Barta bounds for the odd (1,2) level of charges 2 and 1 in a plane at R = 8

An electron in ℝ² has H = −½Δ − 2/r_A − 1/r_B in atomic units, with A and B fixed 8 apart. With ξ = (r_A+r_B)/8 and η = (r_B−r_A)/8, the odd (1,2) state is y f(ξ)g(η), y being the coordinate across the axis, where f has one node and g has 2 nodes. We enclose its energy E without any integral.

Bounds are rounded outwards (lower ones down, upper ones up). Gaps come from the printed bounds.

For E = −(1/32)p², 2r_Ar_B(H−E) acts on fg as the sum of
X = −(ξ²−1)∂² − 3ξ∂ + p²(ξ²−1) − 24ξ and Y = −(1−η²)∂² + 3η∂ + p²(1−η²) − 8η.
X's second eigenvalue α and Y's third β grow with p and cancel at this level, so α + β ≥ 0 at some p proves E ≥ −(1/32)p². Barta's inequality, applied between the nodes, keeps them within the ranges of Xf/f and Yg/g for trial functions with the right numbers of nodes. These ratios have poles unless Xf and Yg vanish at the nodes.

From below, take p = 2.762, t = (ξ−1)/(ξ+1) in [0,1), and f = (ξ+1)^(2.845) e^(−2.762ξ)h(t). Then Xf/f has the term (5.524×4.345 − 24)ξ ≥ 0.00178, and the rest is −19.9833 − 9.5165t − [t(1−t)²h″ + (1.5 − 7.358t − 5.19t²)h′]/h. Put h = (t−0.1902)exp(∫v dt) with v ≈ 0.3497, which makes Xf vanish at 0.1902. That makes the rest
−12.6215 − 0.6095t + 1.3603t² − 0.1223t³,
whose turning and end values are −12.6215 at t = 0, −12.6912 at 0.23 and −11.9930 at 1. Adding the ξ term's 0.00178, α ≥ −12.690.
Put g = (η+0.098)(η−0.766)exp(∫v dη) with v = ℓ + (η+0.098)(η−0.766)(−0.199), where ℓ ≈ 1.0786 + 0.7107η has the least degree that makes Yg vanish at −0.098 and 0.766. Then Yg/g = 7.6286 − 8η − 7.6286η² − (1−η²)(2.0395 + 1.4472η + 0.2765η² − 0.3358η³ + 0.0396η⁴) + 3η(1.0936 + 0.8436η − 0.199η²) − (−7.1800 − 6.0600η − 3.1087η² + 0.796η³), the last bracket coming from differentiating the factor (η+0.098)(η−0.766). That is
12.7691 − 0.1064η − 0.2260η² + 0.3899η³ + 0.2369η⁴ − 0.3358η⁵ + 0.0396η⁶,
whose turning and end values are 12.8719 at η = −1, 12.7171 at −0.71, 12.7790 at −0.17, 12.7128 at 0.53 and 12.7674 at 1. So β ≥ 12.712, α + β ≥ 0.022, and E ≥ −(1/32)(2.762)² ≥ −0.2384. Here and below, coefficients are shown rounded, but each step and value uses the exact ones.

From above, take p = 2.7415, and f = (ξ+1)^(2.8771) e^(−2.7415ξ)h(t). Then Xf/f has the term (5.483×4.3771 − 24)ξ ≤ −0.0003607, and the rest is −20.0908 − 9.7163t − [t(1−t)²h″ + (1.5 − 7.2118t − 5.2542t²)h′]/h. Put h = (t−0.19212)exp(∫v dt) with v ≈ 0.3169, which makes Xf vanish at 0.19212. That makes the rest
−12.7585 − 1.1316t + 1.2319t² − 0.1004t³,
whose turning and end values are −12.7585 at t = 0, −13.0290 at 0.49 and −12.7585 at 1. Adding the ξ term's −0.0003607, α ≤ −12.758.
Put g = (η+0.094)(η−0.7659)exp(∫v dη) with v = ℓ + (η+0.094)(η−0.7659)(−0.1911), where ℓ ≈ 1.0858 + 0.6925η has the least degree that makes Yg vanish at −0.094 and 0.7659. Then Yg/g = 7.5158 − 8η − 7.5158η² − (1−η²)(2.0298 + 1.4229η + 0.2536η² − 0.3137η³ + 0.0365η⁴) + 3η(1.0995 + 0.8209η − 0.1911η²) − (−7.2570 − 6.0380η − 3.0267η² + 0.7644η³)
= 12.7430 − 0.0864η − 0.2503η² + 0.3990η³ + 0.2171η⁴ − 0.3137η⁵ + 0.0365η⁶,
whose turning and end values are 12.7475 at η = −1, 12.6478 at −0.77, 12.7492 at −0.13, 12.6911 at 0.53 and 12.7451 at 1. So β ≤ 12.750, α + β ≤ −0.008, and E ≤ −(1/32)(2.7415)² ≤ −0.2348.

At p = 2.762, α's floor −12.690 becomes −16.28 with the node 0.1902 at 0.1802 and −13.55 with the node 0.1902 at 0.2002. At p = 2.762, β's floor 12.712 becomes 11.92 with the node −0.098 at −0.148, 11.77 with the node −0.098 at −0.048, 7.92 with the node 0.766 at 0.716, 9.01 with the node 0.766 at 0.816 and 11.92 without the coefficient −0.199. Without (ξ+1)^(2.845), Xf/f would fall like −15.714ξ and give no bound.

Tuning p, the nodes and the polynomials in the two exponents, of the listed degrees in t and η, gives these bounds on E. It starts from a fit to the finite-difference results below. The slack is how far the floors lie under α and β at the true p.
degrees | lower | upper | gap/(−E) | slack under α, β | time
1, 2 | −0.243 | −0.231 | 5.1% | 0.04, 0.4 | 0.1 s
1, 3 | −0.2381 | −0.2349 | 1.3% | 0.04, 0.02 | 90 ms
2, 4 | −0.23763 | −0.23708 | 0.23% | 0.007, 0.02 | 90 ms
2, 5 | −0.23748 | −0.23735 | 0.055% | 0.007, 0.002 | 0.1 s
3, 6 | −0.237392 | −0.237369 | 0.0097% | 5×10⁻⁵, 0.0008 | 0.1 s
4, 8 | −0.23738233 | −0.23738182 | 0.00021% | 8×10⁻⁶, 1×10⁻⁵ | 0.1 s

Finite differences, uncertified, give E ≈ −0.237382 and α = −β ≈ −12.73, with f vanishing at t ≈ 0.191 and g vanishing at η ≈ −0.097 and 0.766.